13 strictly correlated electrons in a dome-shaped dot

In the continuous plane, 13 electrons have a density ρ ∝ (1 − r²/4)² for r < 2. Pairs at distance d repel with w = 1/d. V is the least mean repulsion of any plan, a joint distribution of the 13 positions with density ρ.

Bounds on V are rounded outwards (lower ones down, upper ones up), and percentages come from the printed numbers unless stated otherwise.

A first bound uses only ∫r²ρ = 13·1 = 13. As Σ_{i<j} d² = 13Σ|r_i|² − |Σr_i|², the mean d² of the 78 pairs is at most (1/6)·13 ≈ 2.17, and since w is falling and convex in d², V is at least 78 times w at that d²: V ≥ 52.9.

Upper bounds. The mean number N(r) within r is 1, 2, … at r = 0.325, 0.465, 0.579, 0.679, 0.773, 0.864, 0.953, 1.04, 1.14, 1.24, 1.36, 1.52. Cut ρ into 2600 thin annuli of equal weight, deal them into 200 equally likely configurations, optimize each one's angles and rotate it at random. Placing electrons at N(r) = t, 1 + t, 2 + t, … for 0 < t < 1 gives V ≤ 68.889, the zigzag t, 2 − t, 2 + t, 4 − t, 4 + t, … gives 68.745, and annealing the deal gives 68.705 (9 s).

Lower bounds. Suppose w ≥ g = u(r) + u(r′) + Σ_{l≤L} K_l(r, r′) cos lθ at all radii and mutual angles θ, where each kernel K_l is positive semidefinite. Summed over all pairs and self-pairs, its term is a sum of squared multipole moments, which average at least those of ρ (zero for l > 0). So V ≥ 12∫ρu + ½∬ρρK₀ − ½Σ∫ρK_l(r, r). A semidefinite program finds g in 20 radial splines, and interval arithmetic checks it everywhere, lowering it slightly where needed. Gaps to the best plan are relative to its repulsion:
L | unknowns | V ≥ | gap | time | g at r = r′ = 0.91
0 | 210 | 47.643 | 31% | 6 s | 0.549
1 | 420 | 60.838 | 11% | 7 s | 0.774 + 0.333 cos θ
2 | 630 | 65.662 | 4.4% | 9 s | 0.905 + 0.517 cos θ + 0.161 cos 2θ
3 | 840 | 67.604 | 1.6% | 11 s | 0.992 + 0.649 cos θ + 0.264 cos 2θ + 0.088 cos 3θ
4 | 1050 | 68.347 | 0.52% | 8 s | 1.050 + 0.741 cos θ + 0.337 cos 2θ + 0.143 cos 3θ + 0.046 cos 4θ
6 | 1470 | 68.648 | 0.083% | 12 s | 1.104 + 0.828 cos θ + 0.410 cos 2θ + 0.201 cos 3θ + 0.090 cos 4θ + 0.033 cos 5θ + 0.008 cos 6θ
8 | 1890 | 68.650 | 0.080% | 17 s | 1.105 + 0.830 cos θ + 0.411 cos 2θ + 0.202 cos 3θ + 0.091 cos 4θ + 0.034 cos 5θ + 0.008 cos 6θ
Terms of g under 0.0005 in size are left out.

So 68.650 ≤ V ≤ 68.705. What follows is uncertified. In the best plan, multipole fluctuations account for 3% of the unrounded gap (l = 0), 10% (l = 1), 6% (l = 2), 8% (l = 3), 3% (l = 4) and 3% (l = 6). The rest is any other l, w − g on the plan's pairs, and discretization.

The bound's derivative approximates the Kantorovich potential v = δV/δρ; a trap −v would balance the repulsion. The last three columns are averages over the best plan, for an electron at r and for the count within r:
r | N(r) | ρ | v − v(1.7) | r² × outward force | distance to nearest neighbour | count's variance
0.14 | 0.19 | 3.1 | 8.18 | 0.03 | 0.59 | 0.2
0.25 | 0.60 | 3.0 | 7.96 | 0.15 | 0.59 | 0.2
0.45 | 1.88 | 2.8 | 7.26 | 0.89 | 0.59 | 0.4
0.6 | 3.20 | 2.6 | 6.52 | 1.99 | 0.62 | 0.3
0.73 | 4.53 | 2.3 | 5.76 | 3.31 | 0.64 | 0.8
0.85 | 5.85 | 2.1 | 4.98 | 4.88 | 0.67 | 1.0
0.97 | 7.19 | 1.8 | 4.16 | 6.54 | 0.70 | 0.2
1.1 | 8.59 | 1.5 | 3.27 | 8.07 | 0.73 | 0.9
1.2 | 9.59 | 1.3 | 2.61 | 9.17 | 0.76 | 1.0
1.4 | 11.28 | 0.81 | 1.43 | 10.60 | 0.84 | 0.3
1.6 | 12.39 | 0.40 | 0.431 | 11.56 | 0.92 | 0.2
1.7 | 12.72 | 0.24 | 0 | 12.00 | 0.97 | 0.2

How closely the rounded series for g follow w at r = r′ = 0.91:
θ | w | L = 1 | L = 2 | L = 4 | L = 8
15° | 4.210 | 1.096 | 1.544 | 2.182 | 2.460
30° | 2.123 | 1.062 | 1.433 | 1.837 | 1.946
45° | 1.436 | 1.009 | 1.271 | 1.427 | 1.434
60° | 1.099 | 0.941 | 1.083 | 1.086 | 1.092
75° | 0.903 | 0.860 | 0.899 | 0.872 | 0.899
90° | 0.777 | 0.774 | 0.744 | 0.759 | 0.777
105° | 0.693 | 0.688 | 0.632 | 0.690 | 0.690
120° | 0.634 | 0.608 | 0.566 | 0.631 | 0.632
150° | 0.569 | 0.486 | 0.538 | 0.554 | 0.568
180° | 0.549 | 0.441 | 0.549 | 0.549 | 0.549

Each program's dual is a relaxed pair distribution. In any plan 13 + 2⟨Σ_{i<j} cos lθ⟩ is a mean square, but these distributions need to keep it nonnegative only for l ≤ L:
l | L = 1 | L = 2 | L = 4 | L = 8 | plan
1 | 0.3 | 0.1 | 0.3 | 0.3 | 0.4
2 | −137 | 1.6 | 0.4 | 0.6 | 0.5
3 | 48 | −127 | 1.7 | 0.5 | 1.1
4 | 150 | 58 | 7 | 8 | 7
5 | −40 | 27 | −72 | 6 | 5
6 | −105 | 125 | 72 | 3 | 3